BC₃²²⁺ as an even chain: a two-sided bound from Temple's inequality, with the next level bounded by Sturmians

An electron moves around these fixed nuclei, with positions (x, y, z) in bohr:
  1: charge 5 at (0, 0, −0.335)
  2: charge 6 at (0, 0, −0.135)
  3: charge 6 at (0, 0, 0.065)
  4: charge 6 at (0, 0, 0.265)
E is the ground-state energy. In atomic units, without the constant repulsion between the nuclei, H = −∇²/2 + V, where V is the sum over the nuclei of −(charge)/(distance from the nucleus). Write Δ for ∇².
A variational calculation with many Gaussians gives E ≈ −88.15 (computed). It guides the search, but the proof does not rely on it. The task is to bound E from both sides, without a basis set. Proved bounds are rounded outwards at each step, and the window comes from the printed bounds.

Let E₁ be the next level among states that are even in x and y, as the lowest one is. On these states (H − E)(H − E₁) ≥ 0, as no level lies between. For a trial state with mean ⟨H⟩ < E₁ and variance σ² = ⟨H²⟩ − ⟨H⟩², that gives
  ⟨H⟩ − σ²/(E₁ − ⟨H⟩) ≤ E ≤ ⟨H⟩ (Temple's inequality).
E₁ may be replaced by a proved lower bound that is still above ⟨H⟩, but not by a variational estimate, which is too high. So first bound E₁ from below.

Let T = (k² − ∇²)/2. By the Birman–Schwinger principle, H has as many levels below −k²/2 as −kT⁻¹V has eigenvalues above k. For one nucleus of charge Z, that operator's eigenvalues are Z/n, and its eigenfunctions are the Sturmians of shell n, which are hydrogen-like orbitals that all have the exponent k. Keep the shells n ≤ N on each nucleus, and raise its other eigenvalues to Z/(N + 1). In the inner product ⟨f|T|g⟩, that gives
  −kT⁻¹V ≤ C + F,
where the number C is the sum of Z/(N + 1) over the nuclei, and F is the sum of Z(1/n − 1/(N + 1)) times the projection on each shell that is kept. F has finite rank, so its eigenvalues are those of a small matrix of the Sturmians' overlaps. These are polynomials times exponentials, such as (1 + kR) exp(−kR) for two 1s Sturmians a distance R apart. If C plus F's second largest eigenvalue on these states is at most k, then E₁ ≥ −k²/2. Here are the smallest such k, rounded up, as shells are added:
  N | size of the matrix | C | k | F's two largest eigenvalues | −k²/2, rounded down
  1 | 4 | 11.500 | 14.7 | 3.995, 3.158 | −108.1
  2 | 12 | 7.667 | 12.7 | 6.469, 4.924 | −80.7
  3 | 28 | 5.750 | 11.9 | 8.345, 6.131 | −70.9
At k = 11.9, the condition was verified in interval arithmetic, which proves E₁ ≥ −70.9.

Terms that are alike share a coefficient, and are written as sums:
  Σ is over all the nuclei
  Σ_A is over nucleus 1
  Σ_B is over nucleus 2
  Σ_C is over nucleus 3
  Σ_D is over nucleus 4
  Σ_K is over the pair (1, 2), 0.20 apart
  Σ_L is over the pair (2, 3), 0.20 apart
  Σ_M is over the pair (3, 4), 0.20 apart
Inside a sum, a is the electron's distance from the first nucleus and b from the second. So |∇a| = 1 and Δa = 2/a, and c = ∇a·∇b is the cosine of the angle between the directions to the two nuclei. Also r² = x² + y² + z².

Now take ψ = P, with P a combination of Slater-like functions, so that Hψ = VP − ΔP/2. The variance is the mean square of Hψ/ψ − ⟨H⟩, the deviation of the local energy. The tables of regions show where that is large, but do not steer the search. Each round scans a fixed list of functions, with exponents and constants sized from the variational calculation, skipping any that are nearly combinations of those in use. Of the candidates that do not raise ⟨H⟩ too far, it keeps the one that gives the least σ². The others shown are sampled afterwards, favouring a low σ² or ⟨H⟩ but leaving out near-ties with the one kept. These rounds are only computed, and the last state is then treated rigorously.

Using the computed E, draw an exponent at random near 0.9√(−2E), and round it. Start with equal orbitals on all the nuclei, P = Σ(exp(−12a)).
Then ⟨H⟩ ≈ −80.3 and σ² ≈ 2400. Temple's correction is about 2400/9.4 ≈ 260.

Round 1. The variance comes from these regions:
  region | probability | share of σ² | mean deviation there
  within 0.05 of nucleus 1 | 2% | 34% | 140
  within 0.05 of nucleus 2 | 3% | 14% | 60
  within 0.05 of nucleus 3 | 3% | 13% | 60
  within 0.05 of nucleus 4 | 2% | 22% | 110
  in between | 88% | 17% | −10
  over 0.3 from every nucleus | 2% | under 0.5% | −12
Some of the candidates have these Laplacians:
  f = Σ_M(b² exp(−12a)), Δf = Σ_M((6 − 24b²/a + 144b² − 48bc) exp(−12a)).
  f = Σ_L(ab exp(−6a − 6b)), Δf = Σ_L((2a/b + 2b/a − 12a(2 + c) − 12b(2 + c) + 2c + 72ab(1 + c)) exp(−6a − 6b)).
  f = exp(−12√(0.1 + r²)), Δf = (144r²/(0.1 + r²) + 12r²/((0.1 + r²)√(0.1 + r²)) − 36/√(0.1 + r²)) exp(−12√(0.1 + r²)).
  f = Σ_B(exp(−12a)/(0.5 + a)), Δf = Σ_B((−24/(a(0.5 + a)) + 144/(0.5 + a) − 2/(a(0.5 + a)²) + 24/(0.5 + a)² + 2/(0.5 + a)³) exp(−12a)).
With the coefficients that minimize σ² for each of the 90 candidates, the results include:
  function | its coefficient | ⟨H⟩ | σ²
  Σ_M(b² exp(−12a)) | 33 | −85.00 | 1460
  Σ_L(ab exp(−6a − 6b)) | 90 | −81.64 | 591
  exp(−12√(0.1 + r²)) | 51 | −86.21 | 279
  Σ_B(exp(−12a)/(0.5 + a)) | no gain (meaning under about 1%)
Keep exp(−12√(0.1 + r²)). Rounded, P = Σ(exp(−12a)) + 50 exp(−12√(0.1 + r²)).
Then ⟨H⟩ ≈ −86.2 and σ² ≈ 280. Temple's correction is about 280/15 ≈ 19.

Round 2. The variance comes from these regions:
  region | probability | share of σ² | mean deviation there
  within 0.05 of nucleus 1 | 1% | 30% | 90
  within 0.05 of nucleus 2 | 1% | 5% | −30
  within 0.05 of nucleus 3 | 2% | 11% | −37
  within 0.05 of nucleus 4 | 1% | 8% | 30
  in between | 89% | 42% | within ±0.5
  over 0.3 from every nucleus | 6% | 4% | 13
Some of the candidates have these Laplacians:
  f = Σ_A(exp(−12a)/(0.5 + a)), Δf = Σ_A((−24/(a(0.5 + a)) + 144/(0.5 + a) − 2/(a(0.5 + a)²) + 24/(0.5 + a)² + 2/(0.5 + a)³) exp(−12a)).
  f = Σ_D(exp(−40a)), Δf = Σ_D((1600 − 80/a) exp(−40a)).
  f = Σ_L(exp(−6a − 6b)), Δf = Σ_L((−12/a − 12/b + 72 + 72c) exp(−6a − 6b)).
  f = Σ_L(b² exp(−12a)), Δf = Σ_L((6 − 24b²/a + 144b² − 48bc) exp(−12a)).
With the coefficients that minimize σ² for each of the 89 candidates, the results include:
  function | its coefficient | ⟨H⟩ | σ²
  Σ_A(exp(−12a)/(0.5 + a)) | −0.32 | −86.77 | 170
  Σ_D(exp(−40a)) | −0.14 | −86.31 | 258
  Σ_L(exp(−6a − 6b)) | 6.4 | −87.21 | 133
  Σ_L(b² exp(−12a)) | 12 | −85.97 | 244
Keep Σ_L(exp(−6a − 6b)). Rounded, P = Σ(exp(−12a)) + 50 exp(−12√(0.1 + r²)) + 6 Σ_L(exp(−6a − 6b)).
Then ⟨H⟩ ≈ −87.2 and σ² ≈ 140. Temple's correction is about 140/16 ≈ 8.8.

Round 3. The variance comes from these regions:
  region | probability | share of σ² | mean deviation there
  within 0.05 of nucleus 1 | under 0.5% | 16% | 50
  within 0.05 of nucleus 2 | 2% | 3% | −10
  within 0.05 of nucleus 3 | 3% | 8% | −16
  within 0.05 of nucleus 4 | under 0.5% | 3% | 3
  in between | 90% | 67% | within ±0.5
  over 0.3 from every nucleus | 5% | 3% | 9
Some of the candidates have these Laplacians:
  f = Σ_L(exp(−2.4a − 9.6b)), Δf = Σ_L((−4.8/a − 19.2/b + 5.76(17 + 8c)) exp(−2.4a − 9.6b)).
  f = z² exp(−12√(0.03 + r²))/(0.03 + r²), Δf = (2/(0.03 + r²) − 84z²/((0.03 + r²)√(0.03 + r²)) − 14z²/(0.03 + r²)² + 144r²z²/(0.03 + r²)² + 60r²z²/((0.03 + r²)²√(0.03 + r²)) + 8r²z²/(0.03 + r²)³) exp(−12√(0.03 + r²)).
  f = Σ_K((a − b) exp(−12a)), Δf = Σ_K((2/a − 2/b − 48 + 24b/a + 144a − 144b + 24c) exp(−12a)).
  f = Σ_L(exp(−6a − 6b)/(a + b)), Δf = Σ_L((−12/(a(a + b)) − 12/(b(a + b)) + 72(1 + c)/(a + b) − 2/(a(a + b)²) − 2/(b(a + b)²) + 24(1 + c)/(a + b)² + 4(1 + c)/(a + b)³) exp(−6a − 6b)).
With the coefficients that minimize σ² for each of the 88 candidates, the results include:
  function | its coefficient | ⟨H⟩ | σ²
  Σ_L(exp(−2.4a − 9.6b)) | 1.1 | −87.21 | 124
  z² exp(−12√(0.03 + r²))/(0.03 + r²) | 14 | −87.82 | 71.4
  Σ_K((a − b) exp(−12a)) | 2.4 | −87.55 | 83.9
  Σ_L(ab exp(−6a − 6b)) | −64 | −87.22 | 126
  Σ_L(exp(−6a − 6b)/(a + b)) | −0.45 | −87.30 | 119
Keep z² exp(−12√(0.03 + r²))/(0.03 + r²). Rounded, P = Σ(exp(−12a)) + 40 exp(−12√(0.1 + r²)) + 7 Σ_L(exp(−6a − 6b)) + 14z² exp(−12√(0.03 + r²))/(0.03 + r²).
Then ⟨H⟩ ≈ −87.8 and σ² ≈ 72. Temple's correction is about 72/17 ≈ 4.2.

Round 4. The variance comes from these regions:
  region | probability | share of σ² | mean deviation there
  within 0.05 of nucleus 1 | under 0.5% | 20% | 36
  within 0.05 of nucleus 2 | 3% | 7% | −2
  within 0.05 of nucleus 3 | 3% | 7% | −11
  within 0.05 of nucleus 4 | under 0.5% | 3% | −10
  in between | 90% | 61% | within ±0.5
  over 0.3 from every nucleus | 4% | 2% | 6
Some of the candidates have these Laplacians:
  f = Σ_B(a² exp(−12a)), Δf = Σ_B((6 − 72a + 144a²) exp(−12a)).
  f = Σ_B(a³ exp(−12a)), Δf = Σ_B((12a − 96a² + 144a³) exp(−12a)).
  f = Σ_L(a² exp(−12b)), Δf = Σ_L((6 − 24a²/b + 144a² − 48ac) exp(−12b)).
  f = Σ_K((a − b)² exp(−6a − 6b)), Δf = Σ_K((4(a − b)/a − 12(a − b)²/a − 4(a − b)/b − 12(a − b)²/b + 4(1 − c) + 72(1 + c)(a − b)²) exp(−6a − 6b)).
With the coefficients that minimize σ² for each of the 87 candidates, the results include:
  function | its coefficient | ⟨H⟩ | σ²
  Σ_B(a² exp(−12a)) | 12 | −87.78 | 70.5
  Σ_B(a³ exp(−12a)) | no gain
  Σ_L(b² exp(−12a)) | 17 | −87.64 | 45.8
  Σ_L(a² exp(−12b)) | 10 | −87.83 | 62.8
  Σ_K((a − b) exp(−12a)) | 2.2 | −87.91 | 39.4
  Σ_K((a − b)² exp(−6a − 6b)) | −23 | −87.97 | 48.1
Keep Σ_K((a − b) exp(−12a)). Rounded, P = Σ(exp(−12a)) + 30 exp(−12√(0.1 + r²)) + 4 Σ_L(exp(−6a − 6b)) + 10z² exp(−12√(0.03 + r²))/(0.03 + r²) + 2 Σ_K((a − b) exp(−12a)).
Then ⟨H⟩ ≈ −87.9 and σ² ≈ 40. Temple's correction is about 40/17 ≈ 2.4.

Round 5. The variance comes from these regions:
  region | probability | share of σ² | mean deviation there
  within 0.05 of nucleus 2 | 3% | 5% | 3
  within 0.05 of nucleus 3 | 2% | 4% | −7
  within 0.05 of nucleus 4 | 1% | 21% | 15
  over 0.3 from every nucleus | 4% | 4% | 7
  elsewhere | 90% | 66% | within ±0.5
Some of the candidates have these Laplacians:
  f = z exp(−12√(0.03 + r²))/(0.03 + r²), Δf = (−60z/((0.03 + r²)√(0.03 + r²)) − 10z/(0.03 + r²)² + 144r²z/(0.03 + r²)² + 60r²z/((0.03 + r²)²√(0.03 + r²)) + 8r²z/(0.03 + r²)³) exp(−12√(0.03 + r²)).
  f = Σ_M((b² − a²) exp(−20b)), Δf = Σ_M((40a²/b − 120b − 400a² + 80ac + 400b²) exp(−20b)).
  f = Σ_A(a² exp(−20a)), Δf = Σ_A((6 − 120a + 400a²) exp(−20a)).
  f = Σ_D(exp(−12a)/(0.2 + a)), Δf = Σ_D((−24/(a(0.2 + a)) + 144/(0.2 + a) − 2/(a(0.2 + a)²) + 24/(0.2 + a)² + 2/(0.2 + a)³) exp(−12a)).
  f = Σ_L(exp(−12a)/(0.5 + b)), Δf = Σ_L((−24/(a(0.5 + b)) + 144/(0.5 + b) − 2/(b(0.5 + b)²) + 24c/(0.5 + b)² + 2/(0.5 + b)³) exp(−12a)).
  f = Σ_K(exp(−12b)/(0.5 + a)), Δf = Σ_K((−24/(b(0.5 + a)) + 144/(0.5 + a) − 2/(a(0.5 + a)²) + 24c/(0.5 + a)² + 2/(0.5 + a)³) exp(−12b)).
With the coefficients that minimize σ² for each of the 86 candidates, the results include:
  function | its coefficient | ⟨H⟩ | σ²
  z exp(−12√(0.03 + r²))/(0.03 + r²) | 0.74 | −88.02 | 28.3
  Σ_M((b² − a²) exp(−20b)) | 5.8 | −87.94 | 24.5
  Σ_L(ab exp(−6a − 6b)) | −48 | −87.97 | 32.5
  Σ_A(a² exp(−20a)) | 14 | −87.91 | 39.0
  Σ_D(exp(−12a)/(0.2 + a)) | −0.054 | −87.91 | 28.9
  Σ_L(exp(−12a)/(0.5 + b)) | −0.071 | −87.93 | 38.8
  Σ_K(exp(−12b)/(0.5 + a)) | no gain
Keep Σ_M((b² − a²) exp(−20b)). Rounded, P = Σ(exp(−12a)) + 27 exp(−12√(0.1 + r²)) + 3 Σ_L(exp(−6a − 6b)) + 6z² exp(−12√(0.03 + r²))/(0.03 + r²) + 2.3 Σ_K((a − b) exp(−12a)) + 6 Σ_M((b² − a²) exp(−20b)).
Then ⟨H⟩ ≈ −87.9 and σ² ≈ 25. Temple's correction is about 25/17 ≈ 1.5.

Round 6. The variance comes from these regions:
  region | probability | share of σ² | mean deviation there
  within 0.05 of nucleus 1 | under 0.5% | 1% | 5
  within 0.05 of nucleus 2 | 2% | 12% | 5
  within 0.05 of nucleus 3 | 3% | 7% | −4
  within 0.05 of nucleus 4 | 1% | 1% | −2
  in between | 90% | 70% | −0.3
  over 0.3 from every nucleus | 4% | 9% | 7
Some of the candidates have these Laplacians:
  f = exp(−20√(0.03 + r²)), Δf = (400r²/(0.03 + r²) + 20r²/((0.03 + r²)√(0.03 + r²)) − 60/√(0.03 + r²)) exp(−20√(0.03 + r²)).
  f = Σ_D(exp(−12a)), Δf = Σ_D((144 − 24/a) exp(−12a)).
  f = Σ_C(a³ exp(−12a)), Δf = Σ_C((12a − 96a² + 144a³) exp(−12a)).
With the coefficients that minimize σ² for each of the 85 candidates, the results include:
  function | its coefficient | ⟨H⟩ | σ²
  exp(−20√(0.03 + r²)) | 12 | −88.07 | 12.5
  Σ_D(exp(−12a)) | no gain
  Σ_C(a³ exp(−12a)) | −53 | −88.06 | 16.3
Keep exp(−20√(0.03 + r²)). Rounded, P = Σ(exp(−12a)) + 20 exp(−12√(0.1 + r²)) + 1.2 Σ_L(exp(−6a − 6b)) + 6.4z² exp(−12√(0.03 + r²))/(0.03 + r²) + 2.5 Σ_K((a − b) exp(−12a)) + 7 Σ_M((b² − a²) exp(−20b)) + 12 exp(−20√(0.03 + r²)).
Then ⟨H⟩ ≈ −88.08 and σ² ≈ 13. Temple's correction is about 13/17 ≈ 0.76.

Round 7. The variance comes from these regions:
  region | probability | share of σ² | mean deviation there
  within 0.05 of nucleus 1 | under 0.5% | 8% | 11
  within 0.05 of nucleus 2 | 3% | 10% | 2
  within 0.05 of nucleus 3 | 3% | 7% | −5
  within 0.05 of nucleus 4 | 1% | 9% | 4
  in between | 90% | 60% | −0.1
  over 0.3 from every nucleus | 3% | 6% | 4.6
Some of the candidates have these Laplacians:
  f = Σ_M(exp(−9.6a − 2.4b)), Δf = Σ_M((−19.2/a − 4.8/b + 5.76(17 + 8c)) exp(−9.6a − 2.4b)).
  f = Σ_M(ab exp(−10a − 10b)), Δf = Σ_M((2a/b + 2b/a − 20a(2 + c) − 20b(2 + c) + 2c + 200ab(1 + c)) exp(−10a − 10b)).
  f = Σ_C(exp(−12a)), Δf = Σ_C((144 − 24/a) exp(−12a)).
With the coefficients that minimize σ² for each of the 84 candidates, the results include:
  function | its coefficient | ⟨H⟩ | σ²
  z exp(−12√(0.03 + r²))/(0.03 + r²) | 0.20 | −88.094 | 11.1
  Σ_M(exp(−9.6a − 2.4b)) | 0.41 | −88.096 | 8.67
  Σ_M(ab exp(−10a − 10b)) | −10 | −88.074 | 12.3
  Σ_C(a³ exp(−12a)) | −28 | −88.118 | 10.1
  Σ_C(exp(−12a)) | 0.17 | −88.092 | 9.61
Keep Σ_M(exp(−9.6a − 2.4b)). Rounded, P = Σ(exp(−12a)) + 23 exp(−12√(0.1 + r²)) + Σ_L(exp(−6a − 6b)) + 6z² exp(−12√(0.03 + r²))/(0.03 + r²) + 2.5 Σ_K((a − b) exp(−12a)) + 6 Σ_M((b² − a²) exp(−20b)) + 13 exp(−20√(0.03 + r²)) + 0.4 Σ_M(exp(−9.6a − 2.4b)).
Then ⟨H⟩ ≈ −88.09 and σ² ≈ 8.9. Temple's correction is about 8.9/17 ≈ 0.52.
One more round still finds a gain, but only seven rounds were planned, so stop here.

For the last state kept, integration with interval arithmetic on boxes, with separate bounds at the nuclei and far away, gives −88.104 ≤ ⟨H⟩ ≤ −88.073 and σ² ≤ 8.97. Temple's correction is at most 8.97/17.1 ≤ 0.525, which proves −88.629 ≤ E ≤ −88.073, a window of 0.56.